Choosing moments to bound the energy of indole in the Hubbard model

The molecule is C₈H₇N, with the SMILES c1ccc2[nH]ccc2c1. Its nine heavy atoms, numbered in that order, have one π orbital each, and the 10 bonds are 1–2–…–9, 1–9 and 4–8. The Hamiltonian is H = −t Σ hᵢⱼ + Σ εᵢnᵢ + U Σ nᵢ↑nᵢ↓, where hᵢⱼ = Σσ (c†ᵢσ cⱼσ + h.c.) hops along a bond. Here t = 1 and U = 3, so energies are in units of t. The site energy εᵢ is −3 on nitrogen 5, and 0 elsewhere.

E₀ is the lowest energy of this finite lattice model with 10 π electrons. Which of 12 families of constraints raise a lower bound on it most?

Bounds are rounded outwards (lower ones down, upper ones up). Unless stated otherwise, gaps and percentages come from the printed numbers.

The Hückel levels are −3.648, −1.990, −1.367, −0.907, −0.625, 0.821, 1.104, 1.460 and 2.151, so 10 free electrons close a shell below a gap of 1.446, at a total of −17.07. With the interaction, the best determinant found, which breaks spin symmetry with |n↑ − n↓| up to 0.58, gives E₀ ≤ −8.51075, and a Lanczos vector of spin 0 over 15,876 determinants gives E₀ ≤ −9.53731. Their difference, 1.02656, serves as the correlation energy.

A ground state makes the matrix ⟨A†B⟩ positive semidefinite for A, B in any list of operators, and has ⟨A†(Σnᵢ − 10)⟩ = 0, so the least ⟨H⟩ under these conditions is a lower bound. The first list has 1, cᵢσ, nᵢ, nᵢ↑nᵢ↓, cᵢ↑cᵢ↓, the spins Sᵢ and their adjoints. Averaging over spin rotations leaves 270 unknown moments, and the bound is −14.06772. No state has the optimal moments found. They make atom 4 empty, single and double with probabilities p₀ = 0.000, p₁ = 1.000 and p₂ = 0.000, for which Cauchy–Schwarz limits √(⟨h₃₄⟩² + ⟨h₄₅⟩² + ⟨h₄₈⟩²) to √(8p₁)(√p₀ + √p₂) = 0.00, yet they have √(1.252² + 0.613² + 1.163²) = 1.82.

At atom 4 the equations of motion are
  [c₄↑, H] = −c₃↑ − c₅↑ − c₈↑ + 3n₄↓c₄↑,
  [n₄↓c₄↑, H] = 3n₄↓c₄↑ − (n₄↓c₃↑ − S⁻₄c₃↓ + c†₃↓c₄↑c₄↓) − (n₄↓c₅↑ − S⁻₄c₅↓ + c†₅↓c₄↑c₄↓) − (n₄↓c₈↑ − S⁻₄c₈↓ + c†₈↓c₄↑c₄↓).
They suggest some of these 12 candidates, each taken together with adjoints, spin-rotated images and i ↔ j:
- Hubbard operators: nᵢ↓cᵢ↑ on the 9 atoms
- singlet pairs: cᵢ↑cⱼ↓ − cᵢ↓cⱼ↑ on the 10 bonds
- triplet pairs: cᵢ↑cⱼ↑ on the 10 bonds
- spin-dressed electrons: Sᶻᵢcⱼ↑ + S⁻ᵢcⱼ↓ on the 10 bonds
- charge-dressed electrons: nᵢcⱼ↑ on the 10 bonds
- pair-dressed holes: c†ⱼ↓cᵢ↑cᵢ↓ on the 10 bonds
- spin twists: Sᵢ×Sⱼ on the 10 bonds
- assisted hops: Σσ (nᵢ,−σ − ½)c†ᵢσ cⱼσ on the 10 bonds
- distant spin dressings: Sᶻᵢcₖ↑ + S⁻ᵢcₖ↓ on the 13 pairs i, k two bonds apart
- distant pairs: cᵢσ cₖσ′ on the 13 pairs i, k two bonds apart
- two-site density matrices: ρ ⪰ 0 on the 10 bonds
- three-site density matrices: ρ ⪰ 0 on the 13 connected triples

Each round tries every candidate left. The table gives the share of the remaining gap that it closes, and the best is kept. A row ends when its family is kept, and too large means over 3500 moments. We stop after five rounds. Figures for sets whose bounds aren't printed use unrounded values.

candidate | round 1 | round 2 | round 3 | round 4 | round 5
Hubbard operators | 89%
singlet pairs | 44% | 0% | 0% | 0% | 0%
triplet pairs | 0% | 0% | 0% | 0% | 0%
spin-dressed electrons | 0% | 56%
charge-dressed electrons | 56% | 25% | 12% | 10%
pair-dressed holes | 48% | 8% | 5% | 5% | too large
spin twists | 0% | 0% | 5% | 1% | 1%
assisted hops | 42% | 1% | 0.3% | 0.3% | 0.2%
distant spin dressings | 0% | 21% | 38%
distant pairs | 1% | 0% | 4% | 0% | 0%
two-site density matrices | 34% | 0.3% | 1% | 0.3% | 0%
three-site density matrices | 74% | 24% | 19% | 7% | 15%

round | added | moments | largest block | seconds for the kept set | E₀ ≥ | gap/correlation energy
1 | Hubbard operators | 378 | 18 | 0.3 | −10.04045 | 49%
2 | spin-dressed electrons | 825 | 38 | 1.2 | −9.75952 | 22%
3 | distant spin dressings | 1802 | 64 | 6.4 | −9.67400 | 13%
4 | charge-dressed electrons | 2808 | 84 | 19 | −9.66059 | 12%
5 | three-site density matrices | 3367 | 84 | 44 | −9.64206 | 10%

The spin-dressed electrons work together with the Hubbard operators: they raise the bound by under 0.001 in round 1, but by 0.28093 in round 2. Once the Hubbard operators are in, the gain from three-site density matrices falls from 3.373 to 0.118. Leaving one family out of the final set multiplies its gap by 3.5 (Hubbard operators), 1.88 (spin-dressed electrons), 1.47 (distant spin dressings), 1.21 (charge-dressed electrons) and 1.18 (three-site density matrices).

Here are some uncertified moments of the optima found, beside the trial state's. Spin correlations are left out where the energy needn't fix them yet.

moment | round 1 | round 2 | round 5 | trial state
⟨n₁⟩ | 1.029 | 1.023 | 1.020 | 1.020
⟨n₂⟩ | 1.024 | 1.021 | 1.017 | 1.017
⟨n₃⟩ | 1.030 | 1.029 | 1.027 | 1.025
⟨n₄⟩ | 1.023 | 1.016 | 1.016 | 1.013
⟨n₅⟩ | 1.760 | 1.769 | 1.771 | 1.775
⟨n₆⟩ | 1.021 | 1.024 | 1.024 | 1.024
⟨n₇⟩ | 1.046 | 1.060 | 1.065 | 1.068
⟨n₁↑n₁↓⟩ | 0.140 | 0.146 | 0.149 | 0.157
⟨n₂↑n₂↓⟩ | 0.135 | 0.144 | 0.147 | 0.155
⟨n₃↑n₃↓⟩ | 0.134 | 0.148 | 0.153 | 0.159
⟨n₄↑n₄↓⟩ | 0.143 | 0.159 | 0.167 | 0.173
⟨n₅↑n₅↓⟩ | 0.763 | 0.774 | 0.777 | 0.781
⟨n₆↑n₆↓⟩ | 0.119 | 0.141 | 0.147 | 0.151
⟨n₇↑n₇↓⟩ | 0.146 | 0.168 | 0.175 | 0.180
⟨h₁₂⟩ | 1.131 | 1.112 | 1.103 | 1.104
⟨h₁₉⟩ | 1.203 | 1.219 | 1.230 | 1.249
⟨h₂₃⟩ | 1.180 | 1.201 | 1.213 | 1.238
⟨h₃₄⟩ | 1.079 | 1.079 | 1.083 | 1.069
⟨h₄₅⟩ | 0.717 | 0.725 | 0.721 | 0.716
⟨h₄₈⟩ | 0.996 | 1.026 | 1.045 | 1.078
⟨h₅₆⟩ | 0.776 | 0.738 | 0.733 | 0.727
⟨S₁·S₂⟩ | – | −0.302 | −0.259 | −0.248
⟨S₁·S₉⟩ | – | −0.353 | −0.321 | −0.318
⟨S₂·S₃⟩ | – | −0.342 | −0.313 | −0.311
⟨S₃·S₄⟩ | – | −0.267 | −0.239 | −0.221
⟨S₄·S₅⟩ | – | −0.059 | −0.059 | −0.059
⟨S₄·S₈⟩ | – | −0.237 | −0.200 | −0.211

With the multipliers checked in interval arithmetic, the families kept give −9.64206 ≤ E₀ ≤ −9.53731.